Second-order bounds on the Be–O midpoint density in beryllium oxide

Beryllium oxide, BeO, has a bond of 1.33 Å, with z pointing from Be to O. Ĥ is the Coulomb Hamiltonian of 8 electrons (4 more are frozen) in 8 orbitals: 3σ² 4σ² 1π⁴ of Hartree–Fock (RHF) in cc-pVTZ, and the span of their 4 most occupied MP2 natural virtuals. Its rounded integrals define a finite-basis problem, not the continuum one. Energies are in Eh, with totals counted from E(RHF) = −89.443 Eh. The Fock levels are 3σ −1.150 (80% on O), 4σ −0.459 (95% on O), 1π −0.386 (80% on O), 2π 0.512 (78% on Be), 5σ 0.775 and 6σ 1.251. Percentages are uncertified weights of orbitals on atoms and, below, of vectors in excitations i → a of the RHF determinant (only the largest are listed).

ψ is the lowest of 492 ¹A₁ states (in C₂v), and A is the Be–O midpoint density, the density of all electrons halfway between those nuclei (in a₀⁻³). Operators are projected on these states. Enclose ⟨A⟩ in ψ with a width quadratic in the error of the trial states φ: the normalized Møller–Plesset wavefunctions through a given order. A sharp floor under the second level may be used. Bounds are rounded outwards. Widths are taken from the printed bounds; other table entries, intermediate steps and diagnostics use unrounded values.

As exceptions, shares of the width and ratios quoted in the text come from the printed numbers. The bound s on the sine of φ's angle to ψ is rounded up.

The one-electron matrix of A has the rounded eigenvalues 0 (×7), 0.1426, and the frozen electrons add 0.0044. Filling the unrounded ones from either end with 4 pairs gives A₋ = 0.004 ≤ A ≤ A₊ = 0.29. The second ¹A₁ level (96% 1π → 2π), rounded down, is β = 0.368. A verified Cholesky factorization of Ĥ − β plus a rank-one term proves that only ψ lies below it (this step needs the whole matrix, and is not timed below). Let E and a be the means in φ, r = (Ĥ − E)φ, σ = ‖r‖ and f = (A − a)φ. By Temple and Eckart, the sine of φ's angle to ψ is at most s = σ/√(σ² + (β − E)²).

For x ⊥ φ, subtracting [Ĥ, |x⟩⟨φ| − |φ⟩⟨x|] from A leaves ⟨A⟩ unchanged since ψ is an eigenstate (the hypervirial theorem). In φ, the mean becomes a′ = a − 2⟨r, x⟩ and the spread ρ = ‖f − Kx‖, where K is Ĥ − E projected off φ. Splitting ψ along and across φ then puts ⟨A⟩ between a′ ∓ 2sρ + s²(A∓ − a′ ∓ 2σ‖x‖), and solving Kx ≈ f removes the term linear in s.

Order 6 has E = −0.1512 and σ = 0.01490, so s = 0.01490/√(0.01490² + 0.5192²) ≈ 0.0287. It has a = 0.285152, ‖f‖ = 0.02842 and ⟨r, f⟩ = 1.98×10⁻⁵. On f, K has mean 2.2215 and root mean square 2.3230, so the best multiple is x = (2.2215/2.3230²) f = 0.412 f, with ρ = 0.02842×√(1 − (2.2215/2.3230)²) ≈ 0.00831. With x minimizing ρ among m vectors f, Kf, …:
m | ms | ρ | ‖x‖ | a′ | 2sρ | lower | upper
0 | – | 0.0284 | 0 | 0.285152 | 0.00163 | 0.2832 | 0.2868
1 | 2 | 0.00831 | 0.0117 | 0.285136 | 0.000477 | 0.2844 | 0.2857
2 | 9 | 0.00354 | 0.0141 | 0.285136 | 0.000203 | 0.28470 | 0.28535
4 | 15 | 0.00151 | 0.0151 | 0.285138 | 8.67×10⁻⁵ | 0.28481 | 0.28523
8 | 23 | 0.000169 | 0.0156 | 0.285137 | 9.70×10⁻⁶ | 0.28489 | 0.28516
16 | 32 | 6.87×10⁻⁷ | 0.0157 | 0.285137 | 3.94×10⁻⁸ | 0.28490 | 0.28515

At m = 8 the bounds are 0.285137 − 9.70×10⁻⁶ − 0.000823×(0.2811 + 0.00047) and 0.285137 + 9.70×10⁻⁶ + 0.000823×(0.0049 + 0.00047). The two terms in ρ are then 7.2% of the width, against 91% at m = 0. The last x is 22% 4σ 1π → 2π 5σ, 16% 4σ → 5σ and 14% 4σ² → 5σ², and its largest contributions to a′ − a are 3.1×10⁻⁵ (4σ → 5σ), −3.0×10⁻⁵ (4σ 1π → 2π 5σ) and −1.9×10⁻⁵ (1π → 2π).

Diagonalization gives 0.285136, from which these errors are counted. Each row uses the first m within 15% of its best width (before clipping to A's range), and the last column divides its width by 0.00393, the distance from RHF's 0.28907 to the uncertified true 0.28514 (A₋ or A₊ marks a bound no better than that):
φ | dimension | σ | s | error of a | of the last a′ | width at m = 0 | m used | lower | upper | relative width
RHF | 1 | 0.621 | 0.861 | 0.0039 | 0.0039 | 0.23 | 0 | 0.06 | A₊ | 59
order 1 | 51 | 0.314 | 0.534 | 0.00012 | 0.00057 | 0.12 | 2 | 0.197 | A₊ | 24
order 2 | 333 | 0.146 | 0.273 | 0.00045 | 9.1×10⁻⁵ | 0.040 | 4 | 0.262 | 0.288 | 6.6
order 3 | 485 | 0.0842 | 0.161 | 0.00011 | 2.7×10⁻⁵ | 0.022 | 8 | 0.2777 | 0.2855 | 2.0
order 4 | 492 | 0.0492 | 0.0945 | 5.7×10⁻⁵ | 8.1×10⁻⁶ | 0.013 | 8 | 0.2825 | 0.2853 | 0.71
order 6 | 492 | 0.0149 | 0.0287 | 1.6×10⁻⁵ | 6.6×10⁻⁷ | 0.0036 | 8 | 0.28489 | 0.28516 | 0.069
order 8 | 492 | 0.00328 | 0.00633 | 3.8×10⁻⁶ | 3.1×10⁻⁸ | 0.00075 | 16 | 0.285124 | 0.285137 | 0.0033

For RHF the commutator gains less than 15%. From order 1 to order 8, s falls 84-fold, the plain width 160-fold and the corrected one 7200-fold. The RHF value, 0.2890729, is first excluded by order 2, and order 8 proves that correlation in this space lowers ⟨A⟩ by 0.003935 to 0.003949 a₀⁻³. Of the uncertified shift, −0.00393, changes of occupation (chiefly 3σ −0.014, 4σ −0.030, 1π −0.092, 2π +0.093 and 5σ +0.030) supply −0.00329. The other −0.00064 is off-diagonal, A_pq times the density matrix, with its largest term from 3σ–4σ (2×0.0705×(−0.00445) ≈ −0.00063).

Changing Be–O from 1.33 Å, with new orbitals, order 8 gives:
Be–O | RHF | range | s | m | ρ | a′ | lower | upper
1.20 Å | 0.3981 | [0.01, 0.41] | 0.00081 | 16 | 3.7×10⁻⁷ | 0.3939653 | 0.3939650 | 0.3939654
1.60 Å | 0.1522 | [0, 0.175] | 0.51 | 4 | 0.0042 | 0.148 | 0.101 | 0.164
1.80 Å | 0.0886 | [0, 0.155] | 0.30 | 8 | 0.0019 | 0.086 | 0.076 | 0.095
2.10 Å | 0.0429 | [0, 0.12] | 0.025 | 16 | 4.9×10⁻⁵ | 0.043468 | 0.043439 | 0.043517

So ⟨A⟩ falls at each step from 1.20 Å to 2.10 Å.